Quantum free energy of a Mexican hat at T = 1

With ħ and Boltzmann's constant 1, H = (p_x² + p_y²)/2 + V on the whole plane, and V = −x² − y² + (1/2)(x² + y²)². Bound F = −T ln Z, where Z = tr e^(−H/T).

Bounds are rounded outwards (lower ones down, upper ones up), and the gaps between them come from the printed numbers, unless stated otherwise.

Expanded, V = (1/2)x⁴ + x²y² + (1/2)y⁴ − x² − y².

Take a Gaussian state centred at 0 with covariances [1/2, 0; 0, 1/2] in position and [6/5, 0; 0, 6/5] in momentum. By Wick, ⟨x⁴⟩ = 3/4, ⟨x²y²⟩ = 1/4, ⟨y⁴⟩ = 3/4, ⟨x²⟩ = 1/2 and ⟨y²⟩ = 1/2, so ⟨H⟩ = 6/5 + 3/8 + 1/4 + 3/8 − 1/2 − 1/2 = 6/5. The covariances' product has eigenvalues (n + ½)² = 3/5, 3/5, and those Bose occupations give the entropy S = Σ[(n + 1)ln(n + 1) − n ln n] ≈ 1.3283. Any state has ⟨H⟩ − TS ≥ F (Gibbs–Bogoliubov), so F ≤ −0.1283.

Oscillator states |n,m⟩ of frequencies 3/2 and 3/2 have ⟨H⟩ = (1/3)n² + (4/9)nm + (1/3)m² + (23/36)n + (23/36)m + 19/36, whose lowest values are 0.528, 1.500, 1.500, 2.917, 3.139, 3.139. By Peierls's inequality their Boltzmann factors sum to at most Z, so all those with n, m ≤ 17 together give F ≤ −0.1831.

From below, V = (2/3)x² + (2/3)y² − 25/18 + P with P = (1/2)(x² + y² − 5/3)² ≥ 0. Dropping P lowers every level, and leaves a harmonic well with floor −25/18 and ω² = 4/3, 4/3. The floor plus Σ T ln(2 sinh(ω/2T)), about −1.38889 + 0.19879 + 0.19879, gives F ≥ −0.9914.

Golden–Thompson, tr e^(A+B) ≤ tr e^A e^B, puts F above its classical value: Z ≤ (T/2π) ∫e^(−V/T). The first factor is 0.15915, and interval arithmetic puts the integral at most 10.9241, so F ≥ −0.5531.

Jensen's inequality for paths about their centroid (Feynman–Hibbs) smears V with variance 1/(12T) = 1/12 into (1/2)x⁴ + x²y² + (1/2)y⁴ − (2/3)x² − (2/3)y² − 5/36. The same formula then bounds Z from below, with an integral of at least 8.4462, so F ≤ −0.2958.

Another split, picked for its gap in a larger basis, is V = 4x² + 4y² − 25/2 + P with P = (1/2)(x² + y² − 5)². Now keep P, and let Π project on the harmonic well's states of few quanta. The levels of ΠHΠ bound F from above. Replacing P by the smaller PΠ(ΠPΠ)⁻¹ΠP (Bazley–Fox) bounds it from below, and changes only finitely many harmonic levels, so the rest sum exactly. Gaps are relative to the estimated mean energy above V's minimum, Δ ≈ 1.71.
quanta | states | F ≥ | F ≤ | gap/Δ | time
1 | 3 | −5.290 | 0.755 | 354% | <0.01 s
2 | 6 | −3.009 | 0.223 | 189% | <0.01 s
4 | 15 | −0.479 | −0.217 | 15% | <0.01 s
6 | 28 | −0.3138 | −0.3063 | 0.44% | <0.01 s
8 | 45 | −0.31135 | −0.31075 | 0.035% | <0.01 s
12 | 91 | −0.3112733 | −0.3112672 | 0.00036% | 0.02 s
16 | 153 | −0.3112725 | −0.3112723 | 1.2×10⁻⁵% | 0.05 s
With 28 states the first levels lie in [0.3925, 0.3927], [1.420, 1.425], [1.420, 1.425], [2.780, 2.782], [2.780, 2.782], [3.276, 3.279]. With the first split, 45 states would leave an unrounded gap of 0.94% of Δ. That split's harmonic bound beats the first row's lower bound.

These are the bounds on F over a range of temperatures, with each simple method's parameters chosen anew.
T | harmonic: F ≥ | classical: F ≥ | 153 states | Gaussian: F ≤ | Peierls: F ≤ | Hibbs: F ≤
2 | −3.304 | −2.483 | [−2.308, −2.307] | −1.998 | −2.109 | −2.303
1 | −0.992 | −0.554 | [−0.312, −0.311] | −0.128 | −0.183 | −0.295
1/2 | −0.269 | −0.053 | [0.270, 0.271] | 0.373 | 0.364 | 0.322
1/4 | −0.092 | −0.031 | [0.384, 0.385] | 0.457 | 0.457 | 0.530